Stark shift of cyclopentadienone at 50 kV/cm

Treat cyclopentadienone (SMILES O=C1C=CC=C1) as a rigid rotor with principal axes a, b and c, ignoring nuclear spin. Its calculated dipole (B3LYP/def2-SVPD) is 3.38 D along the a axis. With no angular momentum about the field, a state is a function of the field's direction n = (x, y, z) in the frame (a, b, c). In GHz, with its rounded rotational constants, a coupling of 0.5034 per D·kV/cm and L = −i n×∇ on the unit sphere,

H = 8.12 L_x² + 3.93 L_y² + 2.65 L_z² − 85.1x.

Bound its lowest eigenvalue E, and how well 50 kV/cm orients the dipole. All claims are about this model, not about experiment.

Bounds, including derived ones and any figure marked "at least", are rounded outwards (lower ones down, upper ones up). Gaps and percentages come from the printed bounds.

The field term alone gives E ≥ −85.1. To use the kinetic energy, take Barta's bound E ≥ min Hψ/ψ with ψ = exp(k·n). The linear part of this local energy is (6.58k_x − 85.1)x, when k_y = k_z = 0, and the rest is −8.12(n×k)_x² − 3.93(n×k)_y² − 2.65(n×k)_z². Cancelling the linear part, with k ≈ (12.9, 0, 0), proves E ≥ −658, worse than before. The better choice k = (3.1, 0, 0) has

Hψ/ψ ≈ −64.702x − 25.467y² − 37.767z².

Add 37.77(x² + y² + z² − 1), which is zero, and complete the squares:

37.77(x − 0.8565)² + 12.3y² + 0.0027z² − 65.479.

Done in exact fractions, this gives E ≥ −65.48.

From above, k = (3.6, 0, 0) has |⟨n⟩| = coth 2|k| − 1/(2|k|) = 0.8611122, with |k| = 3.600000, and energy (0.8611122/3.600000)(3.29·3.6² − 85.1·3.6). Hence E ≤ −63.081.

For a convergent ladder, keep the spherical harmonics up to J, and within the rest replace the field term by its minimum, −85.1. That lowers H and leaves only shell J + 1 coupled; higher shells lie above 2.65(J + 2)(J + 3) − 85.1. At J = 0 the coupled levels solve E = −85.1²/[3(−78.52 − E)], the rest of shell 1 lies at −74.33 and −73.05, and the bound is the least of all these.

J | lower | Ritz (upper) | gap/|E| | time
0 | −103 | 0 | 163% | 4 ms
1 | −93 | −45 | 76% | 4 ms
2 | −78 | −58 | 32% | 5 ms
3 | −65.4 | −62.4 | 4.7% | 6 ms
4 | −63.28 | −63.07 | 0.33% | 7 ms
5 | −63.165 | −63.153 | 0.019% | 9 ms
6 | −63.15973 | −63.15932 | 0.00065% | 8 ms
7 | −63.159586 | −63.159574 | 1.9×10⁻⁵% | 10 ms
8 | −63.159582 | −63.159581 | 1.6×10⁻⁶% | 20 ms

So the exponentials miss E by 3.7% from below and 0.12% from above, and the ladder passes them at J = 3 and J = 5. Second-order perturbation theory, −(85.1²/6.58)/3 = −367, is too low by at least 300. Harmonic libration about the field, with quanta 21.24 and 25.86, gives half their sum less 85.1, or −61.55, too high by at least 1.6.

E is concave in the field, and its slope against the relative field is −85.1⟨cos⟩, for the angle between dipole and field. At 49.5 and 50.5 kV/cm it is at least −62.42694 and −63.89283, against at most −63.15958 midway. So (−62.42694 + 63.15958)/0.01 ≤ 85.1⟨cos⟩ ≤ (−63.15958 + 63.89283)/0.01, and for cyclopentadienone ⟨cos⟩ lies in [0.86091, 0.86164]. The next eigenvalue of this H, 6.58 above E without a field, lies in [−36.78390, −36.78388] by the last row's matrices, which is 26.3756 to 26.3758 above it.

Gaps and ratios use the printed bounds unless stated. Intermediate decimals and uncertified values are each rounded from full precision. The comparisons with E use the table's best bounds, which are tighter than the worked exponentials'.